A characteristic polynomial for hard-core bosons on a ring of seven sites

The bonds ⟨ij⟩ are 1–2, 1–7, 2–3, 3–4, 4–5, 5–6, 6–7. N bosons, at most one to a site, have H = Σ [V nᵢnⱼ − t(bᵢ†bⱼ + bⱼ†bᵢ)]. Enclose the lowest eigenvalue E₀ for
  (a) N = 5; t = 2; V = −1
  (b) N = 5; t = 1; V = 2
  (c) N = 5; t = 1; V = −4
  (d) N = 5; t = 2; V = 1

Bounds are rounded outwards (lower ones down, upper ones up). Percentages come from the rounded numbers as printed.

(a) No off-diagonal element is positive, so by Perron–Frobenius some ground state is nonnegative and has every symmetry. Up to the site permutations (1 2 3 4 5 6 7) and (1 2)(3 7)(4 6), the amplitudes (with their weights) are ψ₁ on 1111100 (7), ψ₂ on 1111010 (7), ψ₃ on 1110110 (7). The weight w counts the configurations that share an amplitude. H is symmetric for the squared norm Σ wψ², and ⟨H⟩ = Σ wψ(Hψ)/Σ wψ². On the amplitudes, H acts as
  (Hψ)₁ = −4ψ₁ − 4ψ₂
  (Hψ)₂ = −4ψ₁ − 3ψ₂ − 4ψ₃
  (Hψ)₃ = −4ψ₂ − 7ψ₃
The sums of the principal minors, size by size, are −4 − 3 − 7 = −14; −4 + 28 + 5 = 29; 92. So q(x) = det(x − H) = x³ + 14x² + 29x − 92.

Expand about a whole number just below the spectrum: q(−11 + u) = u³ − 19u² + 84u − 48. The roots u are real because H is Hermitian, and positive because the signs alternate. With cₖ the coefficient of uᵏ, Σ 1/u = −c₁/c₀ and Σ 1/u² = (c₁² − 2c₀c₂)/c₀², and each sum exceeds the term of the lowest root. Σ 1/u = 7/4 gives E₀ ≥ −10.4286 (Newton's step), and Σ 1/u² = (84² − 2·48·19)/48² gives E₀ ≥ −11 + 48/√5232 ≥ −10.3364. The quotient of the sums is a weighted mean of the roots, so E₀ ≤ −11 + 84·48/5232 ≤ −10.2293. The trial state ψ = (3, 5, 6) has Hψ = (−32, −51, −62) and ⟨H⟩ = (−672 − 1785 − 2604)/(63 + 175 + 252) = −723/70 ≤ −10.3285.

Hence −10.3364 ≤ E₀ ≤ −10.3285, a gap of 0.12% of the trial energy's depth below the best unsymmetrized configuration (at −4). Numerically (uncertified) E₀ ≈ −10.33086, so the lower bound has 70% of the slack.

(b) Now
  (Hψ)₁ = 8ψ₁ − 2ψ₂
  (Hψ)₂ = −2ψ₁ + 6ψ₂ − 2ψ₃
  (Hψ)₃ = −2ψ₂ + 4ψ₃
The minors add to 8 + 6 + 4 = 18; 44 + 32 + 20 = 96; 144. So q(x) = x³ − 18x² + 96x − 144 = (x − 6)(x² − 12x + 24). The lowest root is E₀ = 6 − 2√3 ≈ 2.5359.

(c) Now
  (Hψ)₁ = −16ψ₁ − 2ψ₂
  (Hψ)₂ = −2ψ₁ − 12ψ₂ − 2ψ₃
  (Hψ)₃ = −2ψ₂ − 14ψ₃
The minors add to −16 − 12 − 14 = −42; 188 + 224 + 164 = 576; −2568. So q(x) = x³ + 42x² + 576x + 2568.

Now q(−18 + u) = u³ − 12u² + 36u − 24. The roots u are real because H is Hermitian, and positive because the signs alternate. With cₖ the coefficient of uᵏ, Σ 1/u = −c₁/c₀ and Σ 1/u² = (c₁² − 2c₀c₂)/c₀², and each sum exceeds the term of the lowest root. Σ 1/u = 3/2 gives E₀ ≥ −17.3334, and Σ 1/u² = (36² − 2·24·12)/24² gives E₀ ≥ −18 + 24/√720 ≥ −17.1056. Their quotient gives E₀ ≤ −18 + 36·24/720 ≤ −16.8000. The trial state ψ = (11, 6, 4) has Hψ = (−188, −102, −68) and ⟨H⟩ = (−14476 − 4284 − 1904)/(847 + 252 + 112) = −2952/173 ≤ −17.0635.

Hence −17.1056 ≤ E₀ ≤ −17.0635, a gap of 4.0% of the trial energy's depth below the best unsymmetrized configuration (at −16). Numerically E₀ ≈ −17.0642, so the lower bound has 98% of the slack.

(d) Now
  (Hψ)₁ = 4ψ₁ − 4ψ₂
  (Hψ)₂ = −4ψ₁ + 3ψ₂ − 4ψ₃
  (Hψ)₃ = −4ψ₂ − ψ₃
The minors add to 4 + 3 − 1 = 6; −4 − 4 − 19 = −27; −60. So q(x) = x³ − 6x² − 27x + 60.

Now q(−5 + u) = u³ − 21u² + 108u − 80. Σ 1/u = 27/20 gives E₀ ≥ −4.2593, and Σ 1/u² = (108² − 2·80·21)/80² gives E₀ ≥ −5 + 80/√8304 ≥ −4.1221. Their quotient gives E₀ ≤ −5 + 108·80/8304 ≤ −3.9595. The trial state ψ = (2, 4, 5) has Hψ = (−8, −16, −21) and ⟨H⟩ = (−112 − 448 − 735)/(28 + 112 + 175) = −37/9 ≤ −4.1111.

Hence −4.1221 ≤ E₀ ≤ −4.1111, a gap of 0.15% of the trial energy's depth below the best unsymmetrized configuration (at 3). Numerically E₀ ≈ −4.1126, so the lower bound has 86% of the slack.